The scattering length of the potential e^(−√r)/r in the s wave, bounded by its Born series

In the continuum in three dimensions, H = −∇² + g v(r) (ħ = 1, mass ½), with v(r) = e^(−√r)/r. At zero energy and ℓ = 0 the radial function R approaches 1 − a/r. How tightly do N Born terms confine a at g = 3 and g = −0.75, and what changes with ℓ = 1?

Bounds are rounded outwards (lower ones down, upper ones up), as is the limit on the eigenvalues x, but coefficients in formulas go to the nearest. Percentages, except shares of μ, come from the printed numbers.

In the Born series a = m₀g − m₁g² + m₂g³ − …, each order inserts v and the zero-energy Green function 1/max(r, s) once more. Piecewise Taylor polynomials enclose these nested integrals in 0.4 s:

m₀ = ∫ r² v dr = 12
m₁ ≈ 9.000000, m₂ ≈ 8.778363, m₃ ≈ 9.058203, m₄ ≈ 9.491242, m₅ ≈ 9.990438, m₆ ≈ 10.53076

These are moments of a positive measure μ on the eigenvalues x of the Birman–Schwinger kernel K = √v (−∇²)⁻¹ √v, and a = ∫ g dμ/(1 + gx). Here Tr K = 2 and Tr K² ≈ 1.2711, which exceeds each x², so 0 < x < 1/0.88. For g > −0.88, Jensen's inequality for dμ shows that 12.0000g/(1 + 0.750000g) is below a for repulsion and above it for attraction. For x dμ it gives a ≤ 12.0000g − 9.00000g²/(1 + 0.975374g). For (1 − 0.88x)dμ, whose mean is (m₁ − 0.88m₂)/(m₀ − 0.88m₁) ≈ 0.312510, it gives a ≥ 5.62765g/(1 + 0.312510g) + 6.37235g/(1 + 25g/22). With m₀m₂ − m₁² ≈ 24.340, m₀m₃ − m₁m₂ ≈ 29.693 and m₁m₃ − m₂² ≈ 4.4642, the two-point Gauss rule sharpens the first formula to (12.0000g + 5.63898g²)/(1 + 1.21992g + 0.183406g²). Decimals are shown rounded, while these formulas, the Born sums and the bounds use unrounded ones. The tables use such rules for N moments, fixing nodes at the ends of the range as needed (Radau, Lobatto), and gaps are relative to a as found by direct integration.

At g = 3 the series diverges, its radius being below m₀/m₁ ≈ 1.333:
N | Born sum | lower | upper | gap
1 | 36.00 | 8.1 | 36.0 | 200%
2 | −45.00 | 11.0 | 17.7 | 48%
3 | 192.0 | 13.04 | 15.4 | 17%
4 | −541.7 | 13.74 | 14.57 | 5.9%
5 | 1765 | 13.82 | 14.009 | 1.4%
6 | −5518 | 13.9504 | 13.991 | 0.29%
7 | 17510 | 13.9522 | 13.95739 | 0.037%
Direct integration (uncertified) gives 13.95645, so the upper bound has 74% of the slack at N = 4.

At g = −0.75 the sector has no bound state, since 0.75 < 0.88:
N | Born sum | lower | upper | gap
1 | −9.000 | −61.0 | −9.0 | 166%
2 | −14.06 | −43.3 | −20.5 | 73%
3 | −17.77 | −37.9 | −27.8 | 32%
4 | −20.63 | −35.4 | −30.96 | 14%
5 | −22.88 | −32.7 | −31.346 | 4.3%
6 | −24.66 | −31.59 | −31.3870 | 0.65%
7 | −26.07 | −31.401 | −31.38909 | 0.038%
Direct integration (uncertified) gives −31.38921, so the four-term sum misses by 34% and the Gauss rule by 1.4%.

With ℓ = 1, R approaches r − a/r²:
m₀ = ∫ r⁴ v dr/3 = 3360
m₁ ≈ 87.50000, m₂ ≈ 7.678625, m₃ ≈ 0.9893992
Now Tr K = 2/3 ≈ 0.66667 and Tr K² ≈ 0.054140, so 0 < x < 1/4.2. For g > −4.2, 3244.06g/(1 + 0.0184627g) + 115.944g/(1 + 5g/21) ≤ a ≤ 3360.00g − 87.5000g²/(1 + 0.0877557g). At g = 3 that is 9424 ≤ a ≤ 9457, around the integrated 9444.2, a gap of 0.35% instead of 17%. The Gauss rule (3360.00g + 403.706g²)/(1 + 0.146192g + 0.00152178g²) gives a ≥ 9442.6. Numerically, the largest x is 1/5.581 instead of 1/0.9481, and its share of μ 3.5% instead of 64%.